Weighted Anderson clusters for the spin-1 Heisenberg double sawtooth chain

Each cell n ∈ ℤ has spins aₙ, bₙ and cₙ of length 1 (ħ = 1), and

H = Σₙ [aₙ·bₙ + aₙ·cₙ + bₙ·aₙ₊₁ + cₙ·aₙ₊₁ + aₙ·aₙ₊₁].

Bound the ground-state energy per cell, e, by sharing each coupling among its copies in a finite cluster, equally and then optimally.

Gaps come from the printed, rounded bounds.

If the translates of K add up to H, then e is at least K's lowest level. All bounds are verified and rounded outwards. On the consecutive sites a₁, b₁, c₁, a₂ (written a₁…a₂), equal shares give

K = a₁·b₁ + a₁·c₁ + b₁·a₂ + c₁·a₂ + a₁·a₂.

For total spin 0, with a₁ + b₁ of length 0, 1 or 2, the matrix is [[−4, −2√3/3, 0], [−2√3/3, −7/2, −√15/6], [0, −√15/6, −5/2]]. The sectors of K begin at −5 for total spin 0 (3 multiplets), −4 for 1 (6), −2 for 2 (6), 1 for 3 (3) and 5 for 4 (1). So e ≥ −5.

On a₁…c₂, equal shares give

K = (1/2) (a₁·b₁ + a₂·b₂ + a₁·c₁ + a₂·c₂) + b₁·a₂ + c₁·a₂ + a₁·a₂.

The lowest sectors of K begin at −3.823 for total spin 1 (36 multiplets), −4.243 for 2 (40), −4.3311 for 3 (29) and −3.874 for 4 (15). The lowest is a root of 2λ³ + 9λ² − 2λ − 15. So e ≥ −4.332.

The lowest multiplet has ⟨a₁·b₁⟩ = −0.50 and ⟨a₂·b₂⟩ = −1.06; ⟨a₁·c₁⟩ = −0.50 and ⟨a₂·c₂⟩ = −1.06. To first order, moving part of a positive coupling to a copy with a higher mean raises the level. Optimizing and rounding gives

K = 0.55 a₁·b₁ + 0.45 a₂·b₂ + 0.55 a₁·c₁ + 0.45 a₂·c₂ + b₁·a₂ + c₁·a₂ + a₁·a₂.

The lowest sectors of K begin at −3.917 for total spin 1, −4.2802 for 2, −4.277 for 3 and −3.672 for 4. So e ≥ −4.281. This cluster's −4.279 in the table below uses the shares before rounding.

Matrix-product states of bond dimension χ give e ≤ −3.815 (χ = 2), −4.113 (χ = 4), −4.130 (χ = 8) and −4.136 (χ = 16 to 48). For 8 of the 13 clusters tried, picked by their results, the table has the lower bound with equal shares, that level's total spin, and the bound with optimized shares. A gap is the distance to −4.136 as a fraction of |e| ≈ 4.136.

cluster | spins | states | equal shares | total spin | gap | optimized | gap | time
a₁…a₂ | 4 | 81 | −5 | 0 | 21% | −5 | 21% | 0.02 s
a₁…b₂ | 5 | 243 | −4.646 | 1 | 12% | −4.646 | 12% | 0.03 s
a₁…c₂ | 6 | 729 | −4.332 | 3 | 4.7% | −4.279 | 3.5% | 0.06 s
a₁…a₃ | 7 | 2187 | −4.50001 | 1 | 8.8% | −4.154 | 0.44% | 0.2 s
b₁…b₃ | 7 | 2187 | −4.581 | 3 | 11% | −4.279 | 3.5% | 0.1 s
c₁…c₃ | 7 | 2187 | −4.581 | 3 | 11% | −4.279 | 3.5% | 0.1 s
a₁…b₃ | 8 | 6561 | −4.418 | 2 | 6.8% | −4.153 | 0.41% | 0.7 s
b₁…a₄ | 9 | 19683 | −4.305 | 3 | 4.1% | −4.151 | 0.36% | 4 s

So −4.151 ≤ e ≤ −4.136. The lower bound comes from the row b₁…a₄, by a separate certificate that is not printed. Optimized, a₁…c₂ already beats the −4.305 of nine spins with equal shares. The cluster b₁…b₃, which cuts a₁·b₁, a₁·c₁, a₁·a₂ on the left and a₃·c₃, b₃·a₄, a₃·a₄ on the right, leaves an optimized gap of 0.143, which is 7.9 times the 0.018 of a₁…a₃, which cuts b₀·a₁, c₀·a₁, a₀·a₁ on the left and a₃·b₃, a₃·c₃, a₃·a₄ on the right.

On b₁…a₄, the rounded shares below, listed from left to right, prove e ≥ −4.153. This cluster's −4.151 in the table above uses the shares before rounding. At the optimum, some state of the lowest level gives all copies of a term one mean. The means are uncertified.

term | copies' means at equal shares | new shares | common mean at the optimum | trial state
aₙ·bₙ | −1.22, −1.32 | 0.24, 0.76 | −1.194 | −1.191
aₙ·cₙ | −1.22, −1.32 | 0.24, 0.76 | −1.194 | −1.191
bₙ·aₙ₊₁ | −1.21, −0.81, −1.50 | 0.01, 0.76, 0.23 | −1.189 | −1.191
cₙ·aₙ₊₁ | −1.21, −0.81, −1.50 | 0.01, 0.76, 0.23 | −1.189 | −1.191
aₙ·aₙ₊₁ | 0.29, 0.88 | 0.51, 0.49 | 0.615 | 0.627

With coupling J on aₙ·aₙ₊₁, the cluster a₁…c₂ has these rounded best shares. The upper bounds use χ ≤ 16.

J | equal-share bound | shares of aₙ·bₙ | aₙ·cₙ | e ≥ | e ≤
0.25 | −4.945 | 0.1, 0.9 | 0.1, 0.9 | −4.775 | −4.687
0.5 | −4.702 | 0.25, 0.75 | 0.25, 0.75 | −4.558 | −4.490
1.5 | −4.665 | 0.9, 0.1 | 0.9, 0.1 | −4.442 | −3.900
2 | −5.341 | 0.75, 0.25 | 0.75, 0.25 | −4.948 | −3.953